Barta's bound for the XY model on a polyhedron of 16 triangles and 8 quadrilaterals

For 18 spins 1/2, H = Σ (−SᵢˣSⱼˣ − SᵢʸSⱼʸ) over 40 bonds: the path 1–2–…–18, 1–4, 1–5, 2–5, 2–6, 2–8, 3–10, 3–13, 4–16, 4–17, 5–16, 6–8, 6–15, 7–9, 8–10, 9–12, 9–15, 10–12, 11–13, 12–14, 13–17, 14–17, 14–18, 16–18. Bound the lowest energy E with total Sᶻ = 0, and the step from E to the lowest energy with Sᶻ = 1.

Bounds are rounded outwards (lower ones down, upper ones up) unless marked “about”, and the stars' minima are rounded down. Errors and the step's range come from the printed bounds.

Every exchange element is −1/2, though the graph has odd loops, so E ≥ min Hψ/ψ for any ψ > 0 on the 48,620 configurations with 9 spins down. If a counts antiparallel bonds, ψ = 1 has Hψ/ψ = −0.5a. As a is at most 32 and averages 40×2×9×9/(18×17) = 360/17, −16 ≤ E ≤ −10.588.

Take ψ = tᵃ with t = 1.08. Exchanging an antiparallel bond's spins adds −½t^(the change in a) to the diagonal energy. The worst configuration at 12 of the 23 values of a:
a | configurations | down spins of the worst | Hψ/ψ
32 | 2 | {1,3,6,8,9,11,14,16,17} | −½(12t⁻² + 12t⁻⁴ + 8t⁻⁵) ≥ −12.277
30 | 32 | {2,4,5,7,10,12,13,15,17} | −½(t² + 15t⁻² + 2t⁻³ + 6t⁻⁴ + 6t⁻⁵) ≥ −12.054
28 | 322 | {2,4,5,7,10,11,14,15,17} | −½(7 + 2t⁻¹ + 12t⁻² + 4t⁻³ + 3t⁻⁴) ≥ −12.261
26 | 1592 | {2,4,5,8,9,11,14,15,17} | −½(2t + 10 + 2t⁻¹ + 12t⁻²) ≥ −12.150
24 | 4580 | {1,4,6,8,10,11,14,15,17} | −½(4t + 20) ≥ −12.160
22 | 7328 | {1,2,6,8,10,11,14,15,17} | −½(2t³ + 6t² + 2t + 10 + 2t⁻²) ≥ −11.697
20 | 5984 | {1,2,6,8,11,13,14,15,17} | −½(4t³ + 12t² + 4) ≥ −11.518
18 | 3672 | {1,2,5,6,9,12,13,14,15} | −½(t⁵ + 6t⁴ + t³ + 6t² + t + 3) ≥ −10.986
16 | 1546 | {1,2,5,6,11…15} | −½(12t⁴ + 4t³) ≥ −10.683
14 | 528 | {1…5,9,10,11,12} | −½(2t⁶ + 5t⁴ + 2t³ + 4t² + 1) ≥ −9.081
12 | 122 | {1…5,10,11,12,13} | −½(12t⁴) ≥ −8.163
10 | 32 | {1…8,10} | −½(2t⁷ + 2t⁶ + 3t⁴ + 2t² + 1) ≥ −7.008
The other values of a give at least −12.144, so E ≥ −12.277. Raising t worsens the row a = 24, and lowering it a = 32. Numerically, those values of a hold 16% and 0.043% of the true state's weight.

For comparison, a star of d bonds with Sᶻ = m has its lowest level at −Δ/4 − ½√((d+1)²/4 + (Δ² − 1)m²) if |m| ≤ (d − 1)/2, where Δ = 0 is the zz coupling. Its polarized states, at Δd/4, lie higher. H is half the sum of the stars of 3, 4 and 5 bonds around every site, with the minima −4/4, −½√(2.5² − 1×0.5²) and −6/4, so E ≥ ½(−4×1 − 2×1.225 − 12×1.5) = −12.225.

The eigenvector certifies −11.17778 ≤ E ≤ −11.17777. Barta's and Rayleigh's bounds, each optimized, with parameters counted after symmetry and errors relative to that upper end:
  tᵃ (1 parameter, 0.1 s): −12.170 (8.9%) and −11.086 (0.82%)
  a factor per bond (6 parameters, 0.2 s): −11.962 (7.0%) and −11.112 (0.59%)
  + pairs at distance 2 (17 parameters, 0.4 s): −11.514 (3.0%) and −11.1717 (0.054%)
  + all pairs (24 parameters, 0.7 s): −11.365 (1.7%) and −11.1761 (0.015%)
Rayleigh's best t is about 1.132, and at its unrounded value Barta's bound is about −12.8.

With 8 spins down, such functions give [−11.235, −11.0386]. So by them alone the step lies between −11.235 + 11.1761 = −0.0589 and −11.0386 + 11.365 = 0.3264, which doesn't even show its sign. That sector's eigenvector certifies [−11.04028, −11.04027], and the two eigenvectors narrow the difference to [0.13749, 0.13751].